Local energies of the spin-1 Ising cross-coupled ladder with a field along x

Each cell n ∈ ℤ has spins aₙ and bₙ of length 1 (ħ = 1), and

H = Σₙ [aᶻₙaᶻₙ₊₁ + bᶻₙbᶻₙ₊₁ + aᶻₙbᶻₙ + 0.5 (aᶻₙbᶻₙ₊₁ + bᶻₙaᶻₙ₊₁) − aˣₙ − bˣₙ].

Bound the ground-state energy per cell, e, by Barta's inequality with Jastrow functions.

Bounds are rounded outwards (lower ones down, upper ones and ⟨H⟩ up), but a fraction's decimal after ≈ is rounded to the nearest. Gaps come from the printed bounds.

No off-diagonal element in the z basis is positive. The ground state is then nonnegative, so for any ψ > 0, e is an average of the local energy Hψ/ψ per cell over configurations, and at least its minimum. For spins of length s and z component m, put ψ = φ Π √binomial(2s, s + m). A step from m to m ± 1 then contributes s ∓ m in place of a square root. A pattern lists the sites in the order a₁, b₁, a₂, … and repeats. In patterns, +, 0 and − are m = 1, 0 and −1.

For φ = 1 the local energy is 2 on ++, −1 on +0, −2 on +−, 0 on +++0, −3 on ++0−, −4 on ++−− and −2.5 on +00−, and a search of all patterns finds nothing lower than −4.

For φ = Πₙ u^((aᶻₙ)² + (bᶻₙ)²), lowering aᶻₙ multiplies φ by u^(−2aᶻₙ + 1); lowering bᶻₙ, by u^(−2bᶻₙ + 1) (with the values before the move).

pattern | local energy | at u = 8/5
++ | 4 − 2u⁻¹ | 2.7500
+0 | 1 − u⁻¹ − u | −1.2250
+− | −2u⁻¹ | −1.2500
00 | −2u | −3.2000
++−− | −2 − 2u⁻¹ | −3.2500
+0−0 | −1 − u⁻¹ − u | −3.2250

Each piece of the local energy depends on at most four consecutive spins, so a configuration is a path through overlapping words, and the lowest is a cycle. The table shows a few, including the lowest from a search of them all, the pattern ++−−, so e ≥ −3.25.

For φ = Πₙ u^((aᶻₙ)² + (bᶻₙ)²) v^(aᶻₙbᶻₙ + bᶻₙaᶻₙ₊₁) w^(aᶻₙaᶻₙ₊₁ + bᶻₙbᶻₙ₊₁), lowering aᶻₙ multiplies φ by u^(−2aᶻₙ + 1) v^(−bᶻₙ₋₁ − bᶻₙ) w^(−aᶻₙ₋₁ − aᶻₙ₊₁); lowering bᶻₙ, by u^(−2bᶻₙ + 1) v^(−aᶻₙ − aᶻₙ₊₁) w^(−bᶻₙ₋₁ − bᶻₙ₊₁).

pattern | local energy | at u = 5/4, v = 4/5, w = 2/3
++ | 4 − 2u⁻¹v⁻²w⁻² | −1.6250
+0 | 1 − u⁻¹w⁻² − 0.5(uv⁻² + uv²) | −2.1766
+− | −2u⁻¹v²w⁻² | −2.3040
00 | −2u | −2.5000
++0− | −1 − 0.5(u⁻¹v⁻¹w² + u⁻¹ + u⁻¹vw²) − 0.25(uw⁻² + uw²) | −2.6065
++−− | −2 − 2u⁻¹w² | −2.7111
+00− | −0.5 − u⁻¹v − 0.5(uv⁻¹w² + uvw⁻²) | −2.6122

With words of five spins, the search finds no cycle below the pattern ++−−, so e ≥ −122/45 ≈ −2.7111.

A matrix-product state of bond dimension 32 gives e ≤ −2.518. Each row below optimizes one factor for every product of z components of its type and of even degree. Distances count places in the order above. The factors printed above were simplified, so a row of the same type can do better. A gap is the distance to −2.518 as a fraction of |e| ≈ 2.518.

products | factors | e ≥ | gap | some lowest patterns | ⟨H⟩ in ψ | time
one site | 2 | −3.237 | 29% | 00, ++−− | −1.788 | 0.01 s
pairs, distance ≤ 1 | 4 | −3.237 | 29% | 00, ++−−, +−−+ | −1.788 | 0.01 s
pairs, distance ≤ 2 | 6 | −2.692 | 6.9% | ++−−, +00−, +−−+ | −2.366 | 0.01 s
pairs, distance ≤ 3 | 8 | −2.653 | 5.4% | ++−−, +00+, +000 | −2.375 | 0.06 s
pairs, distance ≤ 4 | 10 | −2.618 | 4.0% | ++−−, +−−+, ++−−0+−0 | not computed | 0.4 s
degree ≤ 4, distance ≤ 1 | 6 | −3.237 | 29% | 00, ++−−, +0−0 | −1.788 | 0.02 s
degree ≤ 4, distance ≤ 2 | 16 | −2.657 | 5.5% | +−, ++−−, +00− | −2.364 | 0.06 s

So local energies and that state give −2.618 ≤ e ≤ −2.518. The lower bound comes from the optimized factors of the row “pairs, distance ≤ 4”, by a separate certificate that is not printed. For comparison, locally translation-invariant density matrices on four spins give e ≥ −2.625 (0.07 s).